# A lower bound for every wave function made of electron pairs in fixed orbitals: 6 electrons in 5 orbitals of pyrrolidine

Pyrrolidine (C₄H₉N, SMILES C1CCNC1, with its heavy atoms numbered from the left). Bond lengths in Å: C2–C3 1.55; N–H12 1.02. We keep 6 electrons in 5 localized RHF/6-31G orbitals, and freeze the other 34. Filled in the mean field: 1 = σ(C2–C3), 2 = σ(N–H12), 3 = sp(N). Empty: 4 = σ*(N–H12), 5 = σ*(C2–C3). Only h_pp and the Coulomb and exchange integrals are kept, as no others matter below.

H = Σ h_pq E_pq + ½ Σ (pq|rs) (E_pq E_rs − δ_qr E_ps), where E_pq = a†_p↑ a_q↑ + a†_p↓ a_q↓. It is defined by these rounded integrals, in millihartree, with h_pq = h_qp and (pq|rs) = (qp|rs) = (rs|pq). Any others are zero.
h11 = −2373, h22 = −3050, h33 = −2685, h44 = −2020, h55 = −1491
(11|11) = 678, (11|22) = 249, (11|33) = 251, (11|44) = 239, (11|55) = 615, (22|22) = 754, (22|33) = 523, (22|44) = 679, (22|55) = 252, (33|33) = 721, (33|44) = 503, (33|55) = 261, (44|44) = 667, (44|55) = 242, (55|55) = 606
(13|13) = 2, (15|15) = 152, (23|23) = 37, (24|24) = 174, (25|25) = 1, (34|34) = 30, (35|35) = 9, (45|45) = 1

Proved bounds are rounded outwards, the gaps between them come from the printed numbers, and a number after “at most” is rounded up. Means, estimates and other approximate numbers below are rounded one at a time, so a list of them can miss its exact total in the last digit, and one that shows as zero may just be small.

Let E be the lowest energy of 6 electrons among states in which each of these orbitals is either empty or doubly occupied (seniority zero). They include perfect pairing, the antisymmetrized geminal power and pair coupled cluster in these orbitals, so a lower bound on E limits the expectation value of H in any of those wave functions.

## Pairs as hard-core bosons

Let b_p = a_p↓ a_p↑ and N_p = b_p†b_p, which is 0 or 1. The b of different orbitals commute, and b_p b_p† = 1 − N_p. On these states
H = Σ_p (2 h_pp + (pp|pp)) N_p + Σ_{p<q} (4 (pp|qq) − 2 K_pq) N_p N_q + Σ_{p<q} K_pq (b_p†b_q + b_q†b_p),
with K_pq = (pq|pq). Count departures from the mean-field state Φ by x_i = 1 − N_i for its filled orbitals and x_a = N_a for its empty ones. Then the first two sums are
D = −10049 + 2072 x1 + 2332 x2 + 1631 x3 + 1903 x4 + 1812 x5 + 996 x1x2 + 1000 x1x3 − 956 x1x4 − 2156 x1x5 + 2018 x2x3 − 2368 x2x4 − 1006 x2x5 − 1952 x3x4 − 1026 x3x5 + 966 x4x5

## A trial state

Moving a pair from i to a raises D by some Δ. If that were the only excitation, it would have the amplitude −t, with t = K/(Δ/2 + √(Δ²/4 + K²)), and would lower the energy by K t. These are the main ones.

| i → a | K | Δ | t | K t |
| --- | --- | --- | --- | --- |
| 1 → 5 | 152 | 1728 | 0.0873 | 13.3 |
| 2 → 4 | 174 | 1867 | 0.0924 | 16.1 |
| 2 → 5 | 1 | 3138 | 0.000 | 0.0 |
| 3 → 4 | 30 | 1582 | 0.019 | 0.6 |
| 3 → 5 | 9 | 2417 | 0.004 | 0.0 |

Tuning the amplitudes numerically for the lowest energy gives
ψ = exp(−0.09 b5†b1 − 0.09 b4†b2 − 0.02 b4†b3) Φ.
Summing exactly over its 6 configurations gives ⟨x⟩ ≈ (0.008, 0.008, 0.000, 0.008, 0.008). D has the mean −10019.49 and the hops −59.25, both rounded up, so E ≤ −10078.7.

## A nearly linear bound on D

The squares will need a positive multiple of each x, so first get rid of most of D's products. They are large, but they are nearly those of the square of the total charge. With y_i = −x_i and y_a = x_a, the sum Σ y is zero, so we may subtract (Σ λ_p y_p)(Σ y). That takes λ_p + λ_q from the coefficient of each y_p y_q, and λ_p from that of x_p, as x² = x. If every y_p y_q had the same coefficient, taking each λ to be half of it would remove them all. In general we tune the λ numerically for the best final bound, together with the bounds on the products that remain. That tuning allows the square of any combination of the b, or of the b†, and not only the simpler squares in the next section. Tuning the λ, with general squares and nothing rounded, reaches a lower bound of about −10078.8 (computed, not proved). With
λ = (4, 992, 1000, 952, 14),
D = −10049 + 2068 x1 + 1340 x2 + 631 x3 + 951 x4 + 1798 x5 − 4 x1x3 − 2138 x1x5 + 26 x2x3 − 424 x2x4 − 12 x3x5
Drop the positive products. Bound each negative one by its own x, using x_p (1 − x_q) ≥ 0:
−4 x1x3 ≥ −4 x3, −2138 x1x5 ≥ −1460 x1 − 678 x5, −424 x2x4 ≥ −424 x2, −12 x3x5 ≥ −12 x3
That leaves
D ≥ −10049 + 608 x1 + 916 x2 + 615 x3 + 951 x4 + 1120 x5

## Squares that vanish to first order

To first order in its amplitudes, a state like ψ is annihilated by B_i = b_i† + Σ_a t_ia b_a† and by B_a = b_a + Σ_i t_ia b_i. Subtract Σ z_p B_p†B_p from H. That removes the hop between i and a exactly if t_ia = K_ia/(z_i + z_a). The squares of the B also contain z_p x_p + r_p (1 − x_p), where r_p = Σ_q z_q t_pq², which we round up, and the r are what lowers the bound. A hop c between two filled or two empty orbitals becomes a square when |c| (x_p + x_q) is added, so that is taken from the x too. The z should be as large as all this allows. Subtracting μ Σ y trades the filled orbitals' coefficients against the empty ones'. The numerically tuned value μ = 191 leaves room for
z = (804, 1077, 768, 768, 934)
B1 = b1† + (152/1738) b5†
B2 = b2† + (174/1845) b4† + (1/2011) b5†
B3 = b3† + (30/1536) b4† + (9/1702) b5†
B4 = b4 + (174/1845) b2 + (30/1536) b3
B5 = b5 + (152/1738) b1 + (1/2011) b2 + (9/1702) b3

The squares' cross terms also change the hops between two filled or two empty orbitals, to c = K_pq − Σ_s z_s t_ps t_qs. The table below adds up their unrounded sizes for each orbital, and rounds up. The c are about
0.0 for 1–2, 1.6 for 1–3, 35.6 for 2–3, 0.9 for 4–5

| orbital | coefficient of x, with μ | z | r | sizes of its leftover hops | what is left |
| --- | --- | --- | --- | --- | --- |
| 1 | 799 | 804 | 7.15 | 1.7 | 0.45 |
| 2 | 1107 | 1077 | 6.84 | 35.7 | 1.14 |
| 3 | 806 | 768 | 0.32 | 37.2 | 1.12 |
| 4 | 760 | 768 | 9.88 | 0.9 | 0.98 |
| 5 | 929 | 934 | 6.18 | 0.9 | 0.28 |

No leftover is negative. Hence E ≥ −10049 − 7.15 − 6.84 − 0.32 − 9.88 − 6.18 = −10079.37.

The lower bound is at most 0.7 below the upper bound. Evaluating each nonnegative part in ψ shows where that slack lies.

| part | slack |
| --- | --- |
| the squares for the filled orbitals | 0.0 |
| the squares for the empty orbitals | 0.1 |
| the squares for the leftover hops | 0.5 |
| the products that were dropped or bounded | 0.0 |
| the leftover terms in x, and rounding | 0.1 |

We also tried paying for the hop 2–3 with the square of B2 + B3, for an estimated gain of up to 0.48. But rounding the new amplitudes left small hops that cost about 0.15, and in all the bound rose by only about 0.3, so we stay with the simpler proof. That try skipped any hop whose estimate was under 5% of the largest.

## Testing a natural-orbital functional

Piris's functional PNOF7 prescribes the means of x_p x_q and b_p†b_q directly, without a wave function. Pair the orbitals as 1–5 and 2–4, and let φ_p = √(⟨x_p⟩(1 − ⟨x_p⟩)). The two orbitals of a pair are excited together, with ⟨b_i†b_a⟩ = −φ_i. Orbitals of different pairs are excited independently, and yet have ⟨b_p†b_q⟩ = −φ_p φ_q. With ⟨x⟩ = 0.008 and 0.008 for the pairs, which is near its minimum, and 0 for any other orbital, its energy is about −10078.4. That is above the proved bound, so this test doesn't rule these means out.

## Result

So, rounding outwards, −10079.4 ≤ E ≤ −10078.7 is proved for this Hamiltonian. The window is 0.7 millihartree wide, against the 29.7 by which the upper bound lies below the mean-field determinant. Diagonalizing in floating point gives E ≈ −10078.8, which isn't part of the proof.

# The same method for 6 electrons in 5 orbitals of pyrrolidine with its N–H12 bond stretched to 1.15 Å

Pyrrolidine (C₄H₉N, SMILES C1CCNC1, with its heavy atoms numbered from the left), with its N–H12 bond stretched from 1.02 to 1.15 Å. Bond lengths in Å: C2–C3 1.54. We keep 6 electrons in 5 localized RHF/6-31G orbitals, and freeze the other 34. Filled in the mean field: 1 = σ(C2–C3), 2 = σ(N–H12), 3 = sp(N). Empty: 4 = σ*(N–H12), 5 = σ*(C2–C3). Only h_pp and the Coulomb and exchange integrals are kept, as no others matter below.

H = Σ h_pq E_pq + ½ Σ (pq|rs) (E_pq E_rs − δ_qr E_ps), where E_pq = a†_p↑ a_q↑ + a†_p↓ a_q↓. It is defined by these rounded integrals, in millihartree, with h_pq = h_qp and (pq|rs) = (qp|rs) = (rs|pq). Any others are zero.
h11 = −2366, h22 = −2850, h33 = −2668, h44 = −2054, h55 = −1480
(11|11) = 679, (11|22) = 246, (11|33) = 249, (11|44) = 237, (11|55) = 616, (22|22) = 690, (22|33) = 502, (22|44) = 641, (22|55) = 249, (33|33) = 733, (33|44) = 495, (33|55) = 260, (44|44) = 645, (44|55) = 240, (55|55) = 607
(13|13) = 2, (15|15) = 152, (23|23) = 34, (24|24) = 177, (25|25) = 1, (34|34) = 31, (35|35) = 9, (45|45) = 1

Let E be the lowest energy of 6 electrons among states in which each of these orbitals is either empty or doubly occupied (seniority zero).

## Pairs as hard-core bosons

On these states
H = Σ_p (2 h_pp + (pp|pp)) N_p + Σ_{p<q} (4 (pp|qq) − 2 K_pq) N_p N_q + Σ_{p<q} K_pq (b_p†b_q + b_q†b_p),
with K_pq = (pq|pq). Count departures from the mean-field state Φ by x_i = 1 − N_i for its filled orbitals and x_a = N_a for its empty ones. Then the first two sums are
D = −9750 + 2077 x1 + 2086 x2 + 1671 x3 + 1613 x4 + 1823 x5 + 984 x1x2 + 992 x1x3 − 948 x1x4 − 2160 x1x5 + 1940 x2x3 − 2210 x2x4 − 994 x2x5 − 1918 x3x4 − 1022 x3x5 + 958 x4x5

## A trial state

| i → a | K | Δ | t | K t |
| --- | --- | --- | --- | --- |
| 1 → 5 | 152 | 1740 | 0.087 | 13.2 |
| 2 → 4 | 177 | 1489 | 0.11724 | 20.8 |
| 2 → 5 | 1 | 2915 | 0.000 | 0.0 |
| 3 → 4 | 31 | 1366 | 0.023 | 0.7 |
| 3 → 5 | 9 | 2472 | 0.004 | 0.0 |

Tuning the amplitudes numerically for the lowest energy gives
ψ = exp(−0.09 b5†b1 − 0.12 b4†b2 − 0.02 b4†b3) Φ.
Summing exactly over its 6 configurations gives ⟨x⟩ ≈ (0.008, 0.014, 0.000, 0.015, 0.008). D has the mean −9714.35 and the hops −70.06, both rounded up, so E ≤ −9784.4.

## A nearly linear bound on D

With y_i = −x_i and y_a = x_a, the sum Σ y is zero, so we may subtract (Σ λ_p y_p)(Σ y). Tuning the λ, with general squares and nothing rounded, reaches a lower bound of about −9784.5 (computed, not proved). With
λ = (23, 961, 979, 925, 33),
D = −9750 + 2054 x1 + 1125 x2 + 692 x3 + 688 x4 + 1790 x5 − 10 x1x3 − 2104 x1x5 − 324 x2x4 − 14 x3x4 − 10 x3x5
Drop the positive products. Bound each negative one by its own x, using x_p (1 − x_q) ≥ 0:
−10 x1x3 ≥ −10 x3, −2104 x1x5 ≥ −1404 x1 − 700 x5, −324 x2x4 ≥ −324 x2, −14 x3x4 ≥ −14 x3, −10 x3x5 ≥ −10 x3
That leaves
D ≥ −9750 + 650 x1 + 801 x2 + 658 x3 + 688 x4 + 1090 x5

## Squares that vanish to first order

Subtract Σ z_p B_p†B_p from H. That removes the hop between i and a exactly if t_ia = K_ia/(z_i + z_a). The numerically tuned value μ = 37 leaves room for
z = (693, 815, 661, 661, 1057)
B1 = b1† + (152/1750) b5†
B2 = b2† + (177/1476) b4† + (1/1872) b5†
B3 = b3† + (31/1322) b4† + (9/1718) b5†
B4 = b4 + (177/1476) b2 + (31/1322) b3
B5 = b5 + (152/1750) b1 + (1/1872) b2 + (9/1718) b3

The squares' cross terms also change the hops between two filled or two empty orbitals, to c = K_pq − Σ_s z_s t_ps t_qs. The table below adds up their unrounded sizes for each orbital, and rounds up. The c are about
0.0 for 1–2, 1.5 for 1–3, 32.1 for 2–3, 0.9 for 4–5

| orbital | coefficient of x, with μ | z | r | sizes of its leftover hops | what is left |
| --- | --- | --- | --- | --- | --- |
| 1 | 687 | 693 | 7.98 | 1.6 | 0.38 |
| 2 | 838 | 815 | 9.51 | 32.2 | 0.31 |
| 3 | 695 | 661 | 0.4 | 33.7 | 0.7 |
| 4 | 651 | 661 | 12.09 | 0.9 | 1.19 |
| 5 | 1053 | 1057 | 5.25 | 0.9 | 0.35 |

No leftover is negative. Hence E ≥ −9750 − 7.98 − 9.51 − 0.4 − 12.09 − 5.25 = −9785.23.

The lower bound is at most 0.9 below the upper bound.

| part | slack |
| --- | --- |
| the squares for the filled orbitals | 0.0 |
| the squares for the empty orbitals | 0.1 |
| the squares for the leftover hops | 0.7 |
| the products that were dropped or bounded | 0.0 |
| the leftover terms in x, and rounding | 0.1 |

We also tried paying for the hop 2–3 with the square of B2 + B3, for an estimated gain of up to 0.7. But rounding the new amplitudes left small hops that cost about 0.27, and in all the bound rose by only about 0.32, so we stay with the simpler proof. That try skipped any hop whose estimate was under 5% of the largest.

## Testing a natural-orbital functional

Piris's functional PNOF7 prescribes the means of x_p x_q and b_p†b_q directly, without a wave function. Pair the orbitals as 1–5 and 2–4, and let φ_p = √(⟨x_p⟩(1 − ⟨x_p⟩)). With ⟨x⟩ = 0.007 and 0.014 for the pairs, which is near its minimum, and 0 for any other orbital, its energy is about −9784.0. That is above the proved bound, so this test doesn't rule these means out.

## Result

So, rounding outwards, −9785.3 ≤ E ≤ −9784.4 is proved for this Hamiltonian. The window is 0.9 millihartree wide, against the 34.4 by which the upper bound lies below the mean-field determinant. Diagonalizing in floating point gives E ≈ −9784.5, which isn't part of the proof.

# The same method for 6 electrons in 5 orbitals of pyrrolidine with its N–H12 bond stretched to 1.90 Å

Pyrrolidine (C₄H₉N, SMILES C1CCNC1, with its heavy atoms numbered from the left), with its N–H12 bond stretched from 1.02 to 1.90 Å. Bond lengths in Å: C2–C3 1.55. We keep 6 electrons in 5 localized RHF/6-31G orbitals, and freeze the other 34. Filled in the mean field: 1 = σ(C2–C3), 2 = σ(N–H12), 3 = sp(N). Empty: 4 = σ*(N–H12), 5 = σ*(C2–C3). Only h_pp and the Coulomb and exchange integrals are kept, as no others matter below.

H = Σ h_pq E_pq + ½ Σ (pq|rs) (E_pq E_rs − δ_qr E_ps), where E_pq = a†_p↑ a_q↑ + a†_p↓ a_q↓. It is defined by these rounded integrals, in millihartree, with h_pq = h_qp and (pq|rs) = (qp|rs) = (rs|pq). Any others are zero.
h11 = −2316, h22 = −2096, h33 = −2604, h44 = −2016, h55 = −1428
(11|11) = 678, (11|22) = 223, (11|33) = 244, (11|44) = 232, (11|55) = 616, (22|22) = 466, (22|33) = 412, (22|44) = 481, (22|55) = 222, (33|33) = 776, (33|44) = 483, (33|55) = 253, (44|44) = 535, (44|55) = 234, (55|55) = 607
(12|12) = 1, (13|13) = 2, (14|14) = 1, (15|15) = 152, (23|23) = 30, (24|24) = 180, (25|25) = 1, (34|34) = 43, (35|35) = 8, (45|45) = 1

Let E be the lowest energy of 6 electrons among states in which each of these orbitals is either empty or doubly occupied (seniority zero).

## Pairs as hard-core bosons

On these states
H = Σ_p (2 h_pp + (pp|pp)) N_p + Σ_{p<q} (4 (pp|qq) − 2 K_pq) N_p N_q + Σ_{p<q} K_pq (b_p†b_q + b_q†b_p),
with K_pq = (pq|pq). Count departures from the mean-field state Φ by x_i = 1 − N_i for its filled orbitals and x_a = N_a for its empty ones. Then the first two sums are
D = −8662 + 2092 x1 + 1248 x2 + 1872 x3 + 839 x4 + 1793 x5 + 890 x1x2 + 972 x1x3 − 926 x1x4 − 2160 x1x5 + 1588 x2x3 − 1564 x2x4 − 886 x2x5 − 1846 x3x4 − 996 x3x5 + 934 x4x5

## A trial state

| i → a | K | Δ | t | K t |
| --- | --- | --- | --- | --- |
| 1 → 4 | 1 | 2005 | 0.000 | 0.0 |
| 1 → 5 | 152 | 1725 | 0.0874 | 13.3 |
| 2 → 4 | 180 | 523 | 0.311 | 56.0 |
| 2 → 5 | 1 | 2155 | 0.000 | 0.0 |
| 3 → 4 | 43 | 865 | 0.0496 | 2.1 |
| 3 → 5 | 8 | 2669 | 0.003 | 0.0 |

Tuning the amplitudes numerically for the lowest energy gives
ψ = exp(−0.09 b5†b1 − 0.31 b4†b2 − 0.04 b4†b3) Φ.
Summing exactly over its 6 configurations gives ⟨x⟩ ≈ (0.008, 0.088, 0.001, 0.089, 0.008). D has the mean −8601.08 and the hops −131.26, both rounded up, so E ≤ −8732.3.

## A nearly linear bound on D

With y_i = −x_i and y_a = x_a, the sum Σ y is zero, so we may subtract (Σ λ_p y_p)(Σ y). Tuning the λ, with general squares and nothing rounded, reaches a lower bound of about −8732.6 (computed, not proved). With
λ = (142, 748, 840, 784, 150),
D = −8662 + 1950 x1 + 500 x2 + 1032 x3 + 55 x4 + 1643 x5 − 10 x1x3 − 1868 x1x5 − 32 x2x4 + 12 x2x5 − 222 x3x4 − 6 x3x5
Keep each positive product k_ia x_i x_a whose filled and empty orbitals are joined by a hop, and drop the other positive products. Bound each negative one by its own x, using x_p (1 − x_q) ≥ 0:
−10 x1x3 ≥ −10 x3, −1868 x1x5 ≥ −1466 x1 − 402 x5, −32 x2x4 ≥ −32 x2, −222 x3x4 ≥ −222 x3, −6 x3x5 ≥ −6 x3
That leaves
D ≥ −8662 + 484 x1 + 468 x2 + 794 x3 + 55 x4 + 1241 x5 + 12 x2x5

## Squares that vanish to first order

Subtract Σ z_p B_p†B_p from H. Subtract the square of b_i†b_a + t_ia too, with the weight k_ia, which uses up a kept product and costs k_ia t_ia². That removes the hop between i and a exactly if t_ia = K_ia/(z_i + z_a + k_ia). The numerically tuned value μ = −282 leaves room for
z = (211, 198, 487, 357, 1523)
B1 = b1† + (1/568) b4† + (152/1734) b5†
B2 = b2† + (180/555) b4† + (1/1733) b5†
B3 = b3† + (43/844) b4† + (8/2010) b5†
B4 = b4 + (1/568) b1 + (180/555) b2 + (43/844) b3
B5 = b5 + (152/1734) b1 + (1/1733) b2 + (8/2010) b3

The squares' cross terms also change the hops between two filled or two empty orbitals, to c = K_pq − Σ_s z_s t_ps t_qs. The table below adds up their unrounded sizes for each orbital, and rounds up. The c are about
0.7 for 1–2, 1.4 for 1–3, 24.1 for 2–3, 0.8 for 4–5

| orbital | coefficient of x, with μ | z | r | sizes of its leftover hops | what is left |
| --- | --- | --- | --- | --- | --- |
| 1 | 202 | 211 | 11.71 | 2.2 | 0.51 |
| 2 | 186 | 198 | 37.56 | 24.9 | 0.66 |
| 3 | 512 | 487 | 0.96 | 25.6 | 0.36 |
| 4 | 337 | 357 | 22.1 | 0.9 | 1.2 |
| 5 | 1523 | 1523 | 1.63 | 0.9 | 0.73 |

No leftover is negative. The terms k t² add up to at most 0.01. Hence E ≥ −8662 − 11.71 − 37.56 − 0.96 − 22.1 − 1.63 − 0.01 = −8735.97.

The lower bound is at most 3.7 below the upper bound.

| part | slack |
| --- | --- |
| the squares for the filled orbitals | 0.1 |
| the squares for the empty orbitals | 0.4 |
| the squares for the leftover hops | 2.9 |
| the squares of the b_i†b_a + t | 0.0 |
| the products that were dropped or bounded | 0.0 |
| the leftover terms in x, and rounding | 0.2 |
| rounding of the total and of the rows above | 0.1 |

## Putting the other hops to work

A hop K between two filled or two empty orbitals was paid for by the plain square of b_p + b_q or its adjoint, which doesn't vanish on ψ. Use the square of B_p + B_q instead. It pays for part of the main hops as well, and should win back up to about K Σ_s (t_ps + t_qs)².

| hop | K | estimated gain |
| --- | --- | --- |
| 1–2 | 1 | 0.1 |
| 1–3 | 2 | 0.0 |
| 2–3 | 30 | 4.2 |
| 4–5 | 1 | 0.1 |

Do this for 2–3, and skip any hop whose estimate is under 5% of the largest. So subtract Σ Z_pq B_p†B_q, where the matrix Z has z on its diagonal and these K off it, and is positive definite. The amplitudes must now solve Σ_j Z_ij t_ja + Σ_b t_ib Z_ba + k_ia t_ia = K_ia, and r_p = Σ t_pq Z_qs t_sp. With μ = −205, take
z = (287, 286, 584, 288, 1447)
B1 = b1† + 0.0017 b4† + 0.0877 b5†
B2 = b2† + 0.3116 b4† + 0.0005 b5†
B3 = b3† + 0.0386 b4† + 0.0039 b5†
B4 = b4 + 0.0017 b1 + 0.3116 b2 + 0.0386 b3
B5 = b5 + 0.0877 b1 + 0.0005 b2 + 0.0039 b3

The squares' cross terms also change the hops between two filled or two empty orbitals, to c = K_pq − Z_pq − Σ t_ps Z_su t_uq. The table below adds up their unrounded sizes for each orbital, and rounds up. The c are about
0.8 for 1–2, 1.5 for 1–3, −3.5 for 2–3, 0.8 for 4–5

| orbital | coefficient of x, with μ | z | r | sizes of its leftover hops | what is left |
| --- | --- | --- | --- | --- | --- |
| 1 | 279 | 287 | 11.14 | 2.3 | 0.84 |
| 2 | 263 | 286 | 27.97 | 4.3 | 0.67 |
| 3 | 589 | 584 | 0.46 | 5 | 0.46 |
| 4 | 260 | 288 | 29.37 | 0.8 | 0.57 |
| 5 | 1446 | 1447 | 2.22 | 0.8 | 0.42 |

No leftover is negative. Rounding the amplitudes leaves hops between filled and empty orbitals whose sizes add up to at most 0.2. The terms k t² add up to at most 0.01. Hence E ≥ −8662 − 11.14 − 27.97 − 0.46 − 29.37 − 2.22 − 0.2 − 0.01 = −8733.37.

The lower bound is at most 1.1 below the upper bound.

| part | slack |
| --- | --- |
| the squares for the filled orbitals | 0.0 |
| the squares for the empty orbitals | 0.2 |
| the squares for the leftover hops | 0.4 |
| the squares of the b_i†b_a + t | 0.0 |
| the products that were dropped or bounded | 0.0 |
| the leftover terms in x, and rounding | 0.4 |
| rounding of the total and of the rows above | 0.1 |

## Testing a natural-orbital functional

Piris's functional PNOF7 prescribes the means of x_p x_q and b_p†b_q directly, without a wave function. Pair the orbitals as 1–5 and 2–4, and let φ_p = √(⟨x_p⟩(1 − ⟨x_p⟩)). With ⟨x⟩ = 0.008 and 0.088 for the pairs, which is near its minimum, and 0 for any other orbital, its energy is about −8731.4. That is above the proved bound, so this test doesn't rule these means out.

## Result

So, rounding outwards, −8733.4 ≤ E ≤ −8732.3 is proved for this Hamiltonian. The window is 1.1 millihartree wide, against the 70.3 by which the upper bound lies below the mean-field determinant. Diagonalizing in floating point gives E ≈ −8732.4, which isn't part of the proof.